Lowest level of a polyomino of 18 squares with free and hard walls

· · · A B ·
· C · D E ·
F G H I J K
L M N O P ·
· Q · · R ·

In the union of these 18 unit squares, a particle has the energy ∫|∇ψ|² + ∮αψ², so that ∂ψ/∂n + αψ = 0 on the boundary. Here α = ∞ (hard, ψ = 0) along the right of K; and α = 0 (free, or Neumann) on every other wall. Bound the lowest eigenvalue λ, in the continuum. Where is the coarse lower bound's slack?

Bounds are rounded outwards (lower ones down, upper ones up). Gaps come from the printed bounds.

Along a straight run of squares, the energy per unit probability is at least the lowest level of an interval with the same length and end coefficients.

direction | runs | length | α at the ends | level ≥
along x | AB, DE | 2 | 0, 0 | 0
along x | C, Q, R | 1 | 0, 0 | 0
along x | FGHIJK | 6 | 0, ∞ | 0.0685
along x | LMNOP | 5 | 0, 0 | 0
along y | ADIO, CGMQ | 4 | 0, 0 | 0
along y | BEJPR | 5 | 0, 0 | 0
along y | FL, HN | 2 | 0, 0 | 0
along y | K | 1 | 0, 0 | 0

No square's two runs are cheaper than A's, so slicing gives only λ ≥ 0.

From above, try a piecewise bilinear ψ with these corner values:

 ·  ·  · 11 11 11  ·
 · 16 16 11 11 11  ·
16 16 15 12 11  8  0
16 16 15 13 11  8  0
16 16 15 13 11 11  ·
 · 16 16  · 11 11  ·

Summed over A to R, ∫|∇ψ|² = (0 + 0 + 4 + 4 + 36 + 0 + 6 + 40 + 16 + 54 + 384 + 0 + 6 + 24 + 24 + 36 + 4 + 0)/6 = 319/3 and ∫ψ² = (4356 + 4356 + 8932 + 4558 + 3798 + 9216 + 8652 + 6826 + 4978 + 3276 + 768 + 9216 + 8652 + 7068 + 5196 + 3798 + 8932 + 4356)/36 = 53467/18. So λ ≤ 1914/53467 ≤ 0.03580.

Hersch's method gives each shared edge its own number p, and adds p∫ψ² over that edge to the energy on one side and −p∫ψ² on the other, which changes nothing in total. Each square then separates into intervals with these Robin coefficients at their ends (α at walls), and λ is at least the lowest square's level. The table gives each interval's two coefficients and its ground state, with rounded constants and coordinates measured within the square, and adds up the exact levels, each rounded down.

square | x ends: ground state | y ends: ground state | level ≥
A | (0, 0.017): cos(0.130x) | (0.013, 0): cos(0.114(1−y)) | 0.0169 + 0.0129 = 0.0298
B | (−0.017, 0): cosh(0.131(1−x)) | (0.048, 0): cos(0.217(1−y)) | −0.0171 + 0.0472 = 0.0301
C | (0, 0): 1 | (0.03, 0): cos(0.172(1−y)) | 0.0297
D | (0, 0.121): cos(0.341x) | (−0.071, −0.013): cosh(0.292(1−y) − 0.044) | 0.1162 − 0.0855 = 0.0307
E | (−0.121, 0): cosh(0.355(1−x)) | (0.225, −0.048): cos(0.396y − 0.52) | −0.1261 + 0.1568 = 0.0307
F | (0, 0.031): cos(0.175x) | (0, 0): 1 | 0.0306
G | (−0.031, 0.097): cos(0.248x + 0.12) | (−0.001, −0.03): cosh(0.177y − 0.0057) | 0.0616 − 0.0313 = 0.0303
H | (−0.097, 0.153): cos(0.201x + 0.45) | (−0.01, 0): cosh(0.100(1−y)) | 0.0404 − 0.0101 = 0.0303
I | (−0.153, 0.155): sinh(0.147(1−x) + 1.8) | (−0.017, 0.071): cos(0.228y + 0.075) | −0.0218 + 0.0518 = 0.0300
J | (−0.155, 0.99): cos(0.727x + 0.21) | (−0.254, −0.225): cosh(0.706(1−y) − 0.33) | 0.5288 − 0.4990 = 0.0298
K | (−0.99, ∞): sin(0.173(1−x)) | (0, 0): 1 | 0.0299
L | (0, 0.03): cos(0.172x) | (0, 0): 1 | 0.0297
M | (−0.03, 0.094): cos(0.245x + 0.12) | (−0.03, 0.001): cosh(0.171(1−y) + 0.0058) | 0.0598 − 0.0294 = 0.0304
N | (−0.094, 0.127): cos(0.144x + 0.58) | (0, 0.01): cos(0.0998y) | 0.0208 + 0.0099 = 0.0307
O | (−0.127, 0.161): cos(0.116x + 0.83) | (0, 0.017): cos(0.130y) | 0.0134 + 0.0169 = 0.0303
P | (−0.161, 0): cosh(0.412(1−x)) | (−0.03, 0.254): cos(0.449y + 0.067) | −0.1701 + 0.2011 = 0.0310
Q | (0, 0): 1 | (0, 0.03): cos(0.172y) | 0.0297
R | (0, 0): 1 | (0, 0.03): cos(0.172y) | 0.0297

Hence λ ≥ 0.0297, set by C, L, Q and R. Subdividing tightens this. Each row below uses the optimal p on its grid for the lower bound, and Rayleigh–Ritz with piecewise biquadratic functions for the upper one. Graded parts grow as 1:3:5:… from both ends.

parts per side | numbers p | functions | lower | upper | gap/upper | time
1 | 23 | 96 | 0.0302 | 0.0330 | 8.5% | 10 ms
2 equal | 118 | 336 | 0.0315 | 0.0327 | 3.7% | 20 ms
4 graded | 524 | 1248 | 0.03219 | 0.03253 | 1.0% | 60 ms
8 graded | 2200 | 4800 | 0.032405 | 0.032493 | 0.27% | 0.2 s
16 graded | 9008 | 18816 | 0.032465 | 0.032488 | 0.071% | 0.9 s

With undivided squares, the best p makes all 18 levels equal, and their Lagrange multipliers act as probabilities. On the best trial state the 18 inequalities have a total slack of 0.032488 − 0.0302 ≈ 0.0023. The shares, uncertified, are:

square | multiplier | trial probability | slack
L, F (each) | 8.4% | 8.4% | <0.1%
Q | 8.1% | 8.2% | 1.4%
C | 8.1% | 8.1% | 1.6%
M | 7.8% | 7.8% | 0.7%
G | 7.8% | 7.8% | 0.8%
N | 6.5% | 6.6% | 0.5%
H | 6.4% | 6.4% | 1.8%
O | 5.1% | 5.1% | 0.8%
I | 4.8% | 4.8% | 2.1%
D | 4.4% | 4.4% | 4.5%
A | 4.4% | 4.4% | 0.4%
R | 4.4% | 4.3% | 1.1%
B | 4.3% | 4.2% | 0.6%
P | 3.9% | 3.8% | 23.7%
E | 3.7% | 3.7% | 23.8%
J | 3.0% | 3.0% | 30.7%
K | 0.5% | 0.6% | 5.5%